Closed-walk bounds for the Γ-matrix Kitaev model on the bilayer Lieb lattice, K = (3, 1, 2)

Spins 3/2, each with five anticommuting Hermitian matrices Γ that square to 1, sit on the infinite bilayer Lieb lattice. Its 2D cell has six sites (A1, A2, B1 to B4), and B1(0,1) is B1 shifted by (0,1) cells. Each cell's eleven bonds form three symmetry classes:
class 1, K₁ = 3: A1–B1, A1–B1(0,1), A1–B3, A1–B3(−1,0), A2–B2, A2–B2(0,1), A2–B4, A2–B4(−1,0) (in a layer, making separate nets)
class 2, K₂ = 1: A1–A2 (rungs, making dimers)
class 3, K₃ = 2: B1–B2, B3–B4 (rungs, making dimers)
A site uses a different Γ for each of its bonds in H = Σ K ΓᵢΓⱼ. Bound the ground-state energy per site, e, without assuming a flux sector.

Bounds are rounded outwards (lower ones down, upper ones up), and any percentage after “over” down. Gaps come from the printed bounds.

Kitaev's mapping turns H into free Majorana fermions with conserved bond signs uᵢⱼ = −uⱼᵢ = ±1. For the best signs, e = −⟨|ε|⟩/2, averaged over the eigenvalues ε of Mᵢⱼ = iKuᵢⱼ. Row sums show |ε| ≤ 13. The moments μₙ = ⟨εⁿ⟩ count closed walks, and odd loops cancel against their reverses. Let w₁, w₂, w₃, w₄, w₅, w₆, w₇ be the mean product of iu around these loops, from −1 (π flux) to 1:
w₁: A1–A2–B2–B1, four squares a cell
w₂: A1–B1–B2–A2–B4–B3, four hexagons a cell
w₃: A1–B1–B2–A2–B2(0,1)–B1(0,1), two hexagons a cell
w₄: A1–A2–B4–A2(1,0)–A1(1,0)–B3, two hexagons a cell
w₅: A1–B3–A1(1,0)–B1(1,1)–A1(1,1)–B3(0,1)–A1(0,1)–B1(0,1), two octagons a cell
w₆: A1–B1–B2–A2–B4–A2(1,0)–A1(1,0)–B3, eight octagons a cell
w₇: A1–B1–B2–A2–B2(0,1)–A2(0,1)–A1(0,1)–B1(0,1), four octagons a cell
With ΣK² = 37 at A1 and 22 at B1,
  μ₂ = 27
  μ₄ = 1331 + 96w₁
  μ₆ = 76075 + 13680w₁ + 2592w₂ + 1296w₃ + 324w₄
  μ₈ = 4683651 + 1436544w₁ + 411264w₂ + 205632w₃ + 68256w₄ + 34992w₅ + 31104w₆ + 15552w₇

Cauchy–Schwarz gives e ≥ −√μ₂/2 ≥ −2.5981. An even polynomial that touches t = |ε| from above at 3 and 8 uses more:
  83520 + 13465t² − 170t⁴ + t⁶ − 63888t = (t − 3)²(t − 8)²(145 + 22t + t²) ≥ 0.
Averaging gives 63888⟨|ε|⟩ ≤ 296880 − 2640w₁ + 2592w₂ + 1296w₃ + 324w₄, which is at most 303732, at w₁ = −1, w₂ = 1, w₃ = 1 and w₄ = 1. So e ≥ −2301/968 > −2.3771.

For a trial sector, take u = 1 along each bond as listed, but −1 on A1–A2, A1(0,1)–B3(0,1), A2(0,1)–B4(0,1) and A1(0,1)–A2(0,1), repeated by (1,1) and (1,−1). Then w₁ = −1, w₂ = 1, w₃ = 1, w₄ = 1, w₅ = −1, w₆ = −1 and w₇ = −1, and this sector has μ₄ = 1235 and μ₆ = 66607. Hölder's inequality gives e ≤ −√(μ₂³/μ₄)/2 ≤ −1.9960, and polynomials under |ε| of degree 8, 12 and 60 give −2.2061, −2.2728 and −2.3318. An uncertified band sum is −2.3318.

Any even polynomial above |ε| on [0, 13] bounds e from below once every loop is given its worst flux. A linear program picks one of each degree, and Sturm's theorem checks it. The last two columns describe the uncertified optimum, and like the gap they use the loop relations.
degree | loop types | e ≥ | with loop relations | relative gap to −2.3318 | touches at t | w₁, w₂, w₃, w₄
2 | 0 | −2.5981 | −2.5981 | 11% | 5.2 | –
4 | 1 | −2.5205 | −2.5205 | 8.1% | 4.8, 13.0 | −1
6 | 4 | −2.3713 | −2.3713 | 1.7% | 3.1, 7.5 | −1, 1, 1, 1
8 | 7 | −2.3642 | −2.3642 | 1.4% | 3.0, 7.4, 13.0 | −1, 1, 1, 1
10 | 22 | −2.3531 | −2.3407 | 0.38% | 2.4, 5.8, 8.0 | −1.00, 1, 1, 1
12 | 67 | −2.3531 | −2.3390 | 0.31% | 2.4, 5.6, 7.9, 13.0 | −1, 1, 1, 1
14 | 230 | −2.3531 | −2.3333 | 0.064% | 2.1, 4.8, 7.2, 8.3 | −0.99, 1, 1, 1
The 12790 loop relations at degree 14 are among the linear inequalities that follow when two loops' signs fix that of a third.

The best lower bound is the table's entry for degree 14 with loop relations, from a separate polynomial that isn't printed. So −2.3333 ≤ e ≤ −2.3318. At degree 14 with the loop relations, w₁ ≥ −0.9 would force e ≥ −2.3314, so over 95% of those squares have π flux; and w₂ ≤ 0.96 would force e ≥ −2.3316, so over 98% of those hexagons have zero flux; and w₃ ≤ 0.95 would force e ≥ −2.3315, so over 97% of those hexagons have zero flux. Only w₁, w₂ and w₃ were tested in this way.